Moment hierarchy for the spin-5/2 Heisenberg model on the J₁–J₂ square lattice, J = (−1, 0.2)

Spins 5/2 sit on the infinite J₁–J₂ square lattice. Its 2D cell has one site (A), and A(1,0) is A shifted by (1,0) cells. Each cell's four bonds form two symmetry classes:
class 1, J₁ = −1: A–A(1,0), A–A(0,1) (first neighbours, making a connected net)
class 2, J₂ = 0.2: A–A(1,1), A–A(1,−1) (second neighbours, making separate nets)
H = Σ J Sᵢ·Sⱼ counts each bond once, with ħ = 1. Bound the ground-state energy per site, e.

Bounds and proved ranges are rounded outwards (lower ends down, upper ends up), and a tiny safety margin can shift even round values. Gaps and percentages come from the printed numbers.

Let c₁, c₂ be the means of ⟨S·S⟩ over each class. Then e = −2c₁ + 0.4 c₂. Squares give a first bound. Their four-spin terms cancel by S×S = iS, and an unbonded pair is given its extreme S·S.
Let S be A's spin, and L₁ the sum over A(1,0), A(−1,0), A(0,1), A(0,−1) and L₂ the sum over A(1,1), A(−1,−1), A(1,−1), A(−1,1). For U = 10.2 S − 2.5 L₁ − 0.1 L₂ + iS×L₁ and V = −25.6 + S·L₁,
  0 ≤ U†·U + V² = 1565.71 − 128.6 S·L₁ − 2.04 S·L₂ + 15L₁² + 0.5 L₁·L₂ + 0.01 L₂².
On average S·L₁ = 4c₁, S·L₂ = 4c₂, L₁² ≤ 60 + 8c₂, L₁·L₂ ≤ 50 + 8c₁ and L₂² ≤ 110, so −510.4 c₁ + 111.84 c₂ ≥ −2491.81.
Multiplying by 0.003577 gives e ≥ −8.91321 + R, with the remainder R = −0.1743 c₁ − 0.00006 c₂ (rounded away from zero). Since c₁ ≤ 25/4 and c₂ ≤ 25/4, R ≥ −1.08975. So e ≥ −10.0030.

Any state bounds e from above. These repeat a unit along the given cell vectors, perhaps with commuting or disjoint gates on top, so that interval arithmetic can evaluate them on the infinite lattice.
optimized unit | repeated by | e ≤
one unentangled spin | (1,0) (0,1) | −9.9999
one spin with 4 commuting gates exp(−iθSᶻSᶻ), one a bond, in local axes | (1,0) (0,1) | −9.9999
one 6-site cluster | (2,−2) (1,2) | −9.9999
one 6-site cluster joined by three 2-site gates | (2,−2) (1,2) | −9.9999

The matrix ⟨P†Q⟩ over any list of operators is positive semidefinite in every state. A ground state averaged over symmetries keeps its energy, so entries can be equated under translations and 8 point operations, and many vanish or coincide by spin symmetries and time reversal. Optimizing over the remaining entries, or moments, is a semidefinite program, whose dual certificate is verified in interval arithmetic. The list is centred on A, with 1 included, and reach is the sum of an operator's sites' distances from the centre, in bonds. For example, with A, A(1,0), A(1,1) as sites 0 to 2, the matrix's real part, summed over components, includes
P \ Q | S₀ | S₁ | S₂ | iS₀×S₁ | iS₀×S₂
S₀ | 35/4 | c₁ | c₂ | −c₁ | −c₂
S₁ | c₁ | 35/4 | c₁ | c₁ | 0
S₂ | c₂ | c₁ | 35/4 | 0 | c₂
iS₀×S₁ | −c₁ | c₁ | 0 | 1225/16 − c₁ − ⟨(S₀·S₁)²⟩ | (35/4)c₁ − Re⟨(S₀·S₁)(S₀·S₂)⟩
iS₀×S₂ | −c₂ | 0 | c₂ | (35/4)c₁ − Re⟨(S₀·S₁)(S₀·S₂)⟩ | 1225/16 − c₂ − ⟨(S₀·S₂)²⟩

rung | operators added (how many) | moments | e ≥ | relative gap to −9.9999 | uncertified c₁, c₂ | seconds
1 | Sᵢ to reach 1 (9) | 5 | −14.0001 | 40% | 8.75, 8.75 | <0.1
2 | Sᵢ to reach 4 (81) | 44 | −14.0001 | 40% | 8.75, 8.75 | <0.1
3 | Sᵢ·Sⱼ on bonds to reach 6 (156) | 230 | −14.0001 | 40% | 8.75, 8.75 | 0.3
4 | Sᵢ×Sⱼ on bonds to reach 4 (72) | 370 | −10.0001 | 0.0020% | 6.25, 6.25 | 0.5
5 | rank-2 SᵢSⱼ on bonds to reach 4 (72) | 370 | −10.0001 | 0.0020% | 6.25, 6.25 | 0.8
6 | products of spins two steps apart to reach 2 (96) | 829 | −10.0001 | 0.0020% | 6.25, 6.25 | 2
7 | three-spin products to reach 2 (112) | 1313 | −10.0001 | 0.0020% | 6.25, 6.25 | 3
8 | rank-2 SᵢSⱼ on bonds to reach 5 (128) | 1600 | −10.0001 | 0.0020% | 6.25, 6.25 | 4
Rank 2 is the symmetric traceless part of the tensor product, and pairs two steps apart get all three products. Three-spin products live on connected triples, as Sᵢ(Sⱼ·Sₖ) and Sᵢ·(Sⱼ×Sₖ). The levels of a bond require −c₁ ≥ −6.25, but rungs 1, 2 and 3 have −8.75, −8.75 and −8.75. Rung 4 has −6.25.

Starting from rung 7's −10.0001, each group of operators is either dropped or extended by one shell, and the extensions' gains were used to choose rung 8:
operators | e ≥ if dropped | next reach (how many) | moments | e ≥ if extended
Sᵢ | −10.0001 | 5 (121) | 1646 | −10.0001
Sᵢ·Sⱼ on bonds | −10.0001 | 7 (236) | 1512 | −10.0001
Sᵢ×Sⱼ on bonds | −10.0001 | 5 (128) | 1600 | −10.0001
rank-2 SᵢSⱼ on bonds | −10.0001 | 5 (128) | 1600 | −10.0001
products of spins two steps apart | −10.0001 | 3 (216) | 1582 | −10.0001
three-spin products | −10.0001 | 3 (320) | 2967 | −10.0001

Rung 4 raises the −10.0030 worked out above to −10.0001, with a separate certificate that isn't printed. So −10.0001 ≤ e ≤ −9.9999. Minimizing and maximizing a mean under rung 7 and e ≤ −9.9999 bounds it too.
symmetry-averaged mean | rung 8, uncertified | best trial state | proved range
c₁ | 6.250 | 6.250 | ≥ 6.249
c₂ | 6.250 | 6.250 | ≥ 6.249
S·S on A–A(2,0) (2 steps) | 6.250 | not run | ≥ 6.249
S·S on A–A(2,1) (2 steps) | 6.250 | not run | ≥ 6.249
S·S on A–A(3,0) (3 steps) | 6.250 | not run | ≥ 6.248
S·S on A–A(3,1) (3 steps) | 6.250 | not run | ≥ 6.248
S·S on A–A(4,0) (4 steps) | 6.250 | not run | not run

At other values of the spin S, rung 7 and a state with commuting gates, its repeating unit and angles chosen afresh for each row, give these bounds, beside the rung's uncertified means, all divided by S²:
S | e/S² ≥ | e/S² ≤ | relative gap | c₁ | c₂ | S·S on A–A(2,0)
1/2 | −1.6001 | −1.5999 | 0.013% | 1.00 | 1.00 | 1.00
1 | −1.6001 | −1.5999 | 0.013% | 1.00 | 1.00 | 1.00
3/2 | −1.6001 | −1.5999 | 0.013% | 1.00 | 1.00 | 1.00
2 | −1.6001 | −1.5999 | 0.013% | 1.00 | 1.00 | 1.00
3 | −1.6001 | −1.5999 | 0.013% | 1.00 | 1.00 | 1.00